Three qubits on a chain with antisymmetric exchange, and two modes with anisotropic and transverse coupling

With Pauli matrices X, Y, Z and untruncated oscillators a and b, in units of a's quantum,
H = −0.5(X₁Z₂ − Z₁X₂ + X₂Z₃ − Z₂X₃) + a†a + 0.5b†b + [(0.4X₂ + 0.2iY₂)a† + h.c.] + 0.3(X₁ + X₂ + X₃)(b + b†).
Bound the ground energy E from below, by sums of squares and by constraints on the ground state's moments.

Bounds are rounded outwards (lower ones down, upper ones up). Gaps and percentages come from the printed numbers, unless stated otherwise.

H is real. A Ritz state with up to 17 quanta gives E ≤ −2.06949544, which is S ≈ 0.655 below the uncoupled level at −1.414. Dropping the squares A†A with A = 0.4X₂ + 0.2iY₂ + a and 0.5A†A with A = 0.6(X₁ + X₂ + X₃) + b leaves −0.74 + 0.16Z₂ − 0.36(X₁X₂ + X₁X₃ + X₂X₃) − 0.5(X₁Z₂ − Z₁X₂ + X₂Z₃ − Z₂X₃), so E ≥ −2.2908, a gap of 0.34 S.

Any other squares A†A may be dropped too, if what remains acts on the qubits alone. Letting A combine a, a†, b, b† and qubit operators of the same symmetry gives −2.0866, closing 92% of that gap. Further terms in A, the best pair first, with the runners-up in brackets:
X₁X₃b and X₁X₃b†: −2.0769, 97% closed (in their place, the pair with X₁X₂b would reach about −2.0794 and that with X₂X₃b −2.0794).
Z₂a and Z₂a†: −2.0736, 98% closed (in their place, the pair with X₁Z₂X₃a would reach about −2.0745 and that with Z₂b −2.0747).
iX₁Y₂a and iX₁Y₂a†: −2.0724, 99% closed (in their place, the pair with iY₂X₃a would reach about −2.0724 and that with X₁X₂a −2.0725).
Y₁Z₂Y₃b and Y₁Z₂Y₃b†: −2.0716, 99% closed (in their place, the pair with iY₃b would reach about −2.0716 and that with iX₁X₂Y₃b −2.0717).

Allowing every A that is linear in the oscillators is the same as minimizing ⟨H⟩ over moments of degree 2 with all ⟨A†A⟩ ≥ 0, and gives −2.069508. An eigenstate also has ⟨[H, O]⟩ = 0, which that optimum violates. Of the most violated cases, these four gain most, with shares from unrounded bounds:
[H, X₃ab] = −0.3a − 0.3(X₁X₃a + X₂X₃a) − 0.4X₂X₃b − 0.2iY₂X₃b − 1.5X₃ab − iX₂Y₃ab has the mean −3.6e-4. Imposed alone, it closes under 1% of what is left.
[H, X₁ab] = −0.3a − 0.3(X₁X₂a + X₁X₃a) − 0.4X₁X₂b − 0.2iX₁Y₂b − 1.5X₁ab + iY₁X₂ab has the mean 3.6e-4. Imposed alone, it closes under 1% of what is left.
[H, X₁Z₂a] = −0.2X₁X₂ − 0.4iX₁Y₂ − X₁Z₂a + iX₁Y₂Z₃a + 0.4(X₁X₂a² − X₁X₂a†a) − 0.8i(X₁Y₂a² + X₁Y₂a†a) − 0.6i(X₁Y₂ab + X₁Y₂b†a) has the mean −2.9e-4. Imposed alone, it closes under 1% of what is left.
[H, Z₂X₃a] = −0.2X₂X₃ − 0.4iY₂X₃ − Z₂X₃a − iZ₁Y₂X₃a + 0.4(X₂X₃a² − X₂X₃a†a) − 0.8i(Y₂X₃a² + Y₂X₃a†a) − 0.6i(Y₂X₃ab + Y₂X₃b†a) has the mean −2.9e-4. Imposed alone, it closes under 1% of what is left.
A ground state has ⟨O†[H, O]⟩ ≥ 0 as well, since O cannot lower its energy. The cases that limit the fourth moments are
O = a²: ⟨0.8X₂a†²a + 0.4iY₂a†²a + 2a†²a²⟩ ≤ 0.
O = ab: ⟨0.3(X₁a†b†a + X₂a†b†a + X₃a†b†a) + 0.4X₂a†b†b + 0.2iY₂a†b†b + 1.5a†b†ab⟩ ≤ 0.
O = b²: ⟨0.6(X₁b†²b + X₂b†²b + X₃b†²b) + b†²b²⟩ ≤ 0.

In the table O runs over the products whose commutator fits the degree, and ⟨Oᵢ†[H, Oⱼ]⟩ is a positive matrix. A row keeps the bound from a subset of its constraints if that came out higher.
constraints | moments | lower bound | gap/S | time
degree 2: squares | 491 | −2.069508 | 1.9e-5 | 0.3 s
and [H, O] | 491 | −2.0695001 | 7.1e-6 | 0.4 s
and O†[H, O] | 491 | −2.0695000 | 7.0e-6 | 1 s
degree 4: squares alone | 2263 | −2.069508 | 1.9e-5 | 20 s
and O†[H, O] for O = a², ab, b² | 2263 | −2.0694977 | 3.5e-6 | 20 s
and [H, O] | 2263 | −2.06949589 | 6.9e-7 | 30 s
and O†[H, O] | 2263 | −2.06949589* | 6.9e-7 | 300 s
*Proved, but the solver was too inaccurate to tell whether these constraints give more.
Squares of degree 4 alone gain nothing, as their quartic terms cannot cancel. The solver's residuals are bounded with the ground state's ‖aᵏψ‖ ≤ 0.6ᵏ and ‖bᵏψ‖ ≤ 1.8ᵏ, which follow from taking those powers for O. Maximizing ⟨H⟩ under the last row's constraints gives E ≤ −2.06927 with no trial state.

With ⟨H⟩ held below the Ritz bound, the sixth row encloses these moments of the equal mixture of ground states:
moment | first row's optimum (uncertified) | proved
⟨X₁Z₂⟩ | 0.085 | [0.081, 0.089]
⟨Z₁X₂⟩ | −0.530 | [−0.5299, −0.5292]
⟨X₂Z₃⟩ | 0.530 | [0.5292, 0.5299]
⟨Z₂X₃⟩ | −0.085 | [−0.089, −0.081]
⟨X₂a⟩ | −0.384 | [−0.3836, −0.3835]
⟨iY₂a⟩ | 0.054 | [0.0538, 0.0539]
⟨X₁b⟩ | −1.327 | [−1.3276, −1.3273]
⟨X₂b⟩ | −1.519 | [−1.5193, −1.5192]
⟨X₃b⟩ | −1.327 | [−1.3276, −1.3273]